Particular solutions in a convex pentagon

The vertices are A(0, 0), B(5, 0), C(5, 3), D(2, 3) and E(0, 2), anticlockwise. Enclose the lowest eigenvalues of the continuum −∇² with hard walls.

Bounds are rounded outwards (lower ones down, upper ones up), and the relative error ε is rounded up.

In polar coordinates about a corner, with θ = 0 on the next side and continuous across the polygon, write [ν] = J_ν(1.26r) sin νθ. If ν is a multiple of 180°/angle, this vanishes on both adjacent sides. The sum u of the terms below solves −∇²u = 1.26²u exactly, and is fitted to be small on the walls. Every fit starts from an accurate finite-element estimate of the level.

corner | angle | terms | r, θ at (2.5, 1.5) | value there
A | 90° | 0.67[2] + 1.38[4] + 2.46[6] | 2.915, 31.0° | 0.513
B | 90° | −4.27[2] + 5.52[4] | 2.915, 59.0° | −2.691
C | 90° | 4.27[2] + 3.59[4] | 2.915, 31.0° | 2.320
D | 153.43° | 1.56[1.173] + 0.21[2.346] + 0.29[3.519] + 4.65[4.693] + 0.01[5.866] | 1.581, 81.9° | 0.859
E | 116.57° | 1.18[1.544] + 1.56[3.088] + 0.98[4.633] | 2.550, 78.7° | −0.002

side | u at its midpoint, corner by corner | proved bound on its size along the side
AB | −0.181 − 0.152 + 0.312 = −0.021 | 0.023
BC | 0.9570 − 0.7832 − 0.1723 = 0.0015 | 0.013
CD | −0.4674 + 0.6271 − 0.1670 = −0.0073 | 0.011
DE | −0.0015 − 0.6962 + 0.6966 = −0.0011 | 0.0050
EA | −0.6396 − 0.1631 + 0.8045 = 0.0018 | 0.0095

On the disc of radius 1.5 about (2.5, 1.5), the angular mean of u is 0.999 J₀(1.26r), whose square integrates to 0.999²π×1.5²(J₀² + J₁²), with J₀ = 0.288 and J₁ = 0.581 at the rim. So ‖u‖ ≥ 1.72. Then ε = (wall maximum)√area/‖u‖ ≤ 0.023√14/1.72 ≤ 0.051, and Moler–Payne puts a level between 1.26²/(1 ± ε), in [1.51, 1.68]. It is λ₁, since finite elements prove λ₂ ≥ 2.87. Longer sums, with the wavenumber refitted, give:

terms | relative error ε | lower | upper | time
16 | 0.011 | 1.560 | 1.596 | 0.1 s
24 | 0.00013 | 1.57762 | 1.57804 | 0.2 s
32 | 9.4×10⁻⁶ | 1.577816 | 1.577847 | 0.2 s
40 | 1.2×10⁻⁷ | 1.57783096 | 1.57783135 | 0.3 s

With one corner left out and all 32 terms placed at the others, ε is 0.024 without D (ν = 1.173), 0.0046 without E (ν = 1.544), 8.8×10⁻⁵ without B (ν = 2), 7.9×10⁻⁶ without C (ν = 2) and 4.0×10⁻⁶ without A (ν = 2).

Higher levels are enclosed in the same way, and numbered by finite-element bounds on their neighbours.

level | the one before ≤ | the next ≥ | ε, 40 terms | enclosure
2 | 1.58 | 4.72 | 2.6×10⁻⁶ | 2.889908 to 2.889924
3 | 2.89 | 5.01 | 4.1×10⁻⁶ | 4.778201 to 4.778242
4 | 4.78 | 6.54 | 3.1×10⁻⁶ | 5.071113 to 5.071146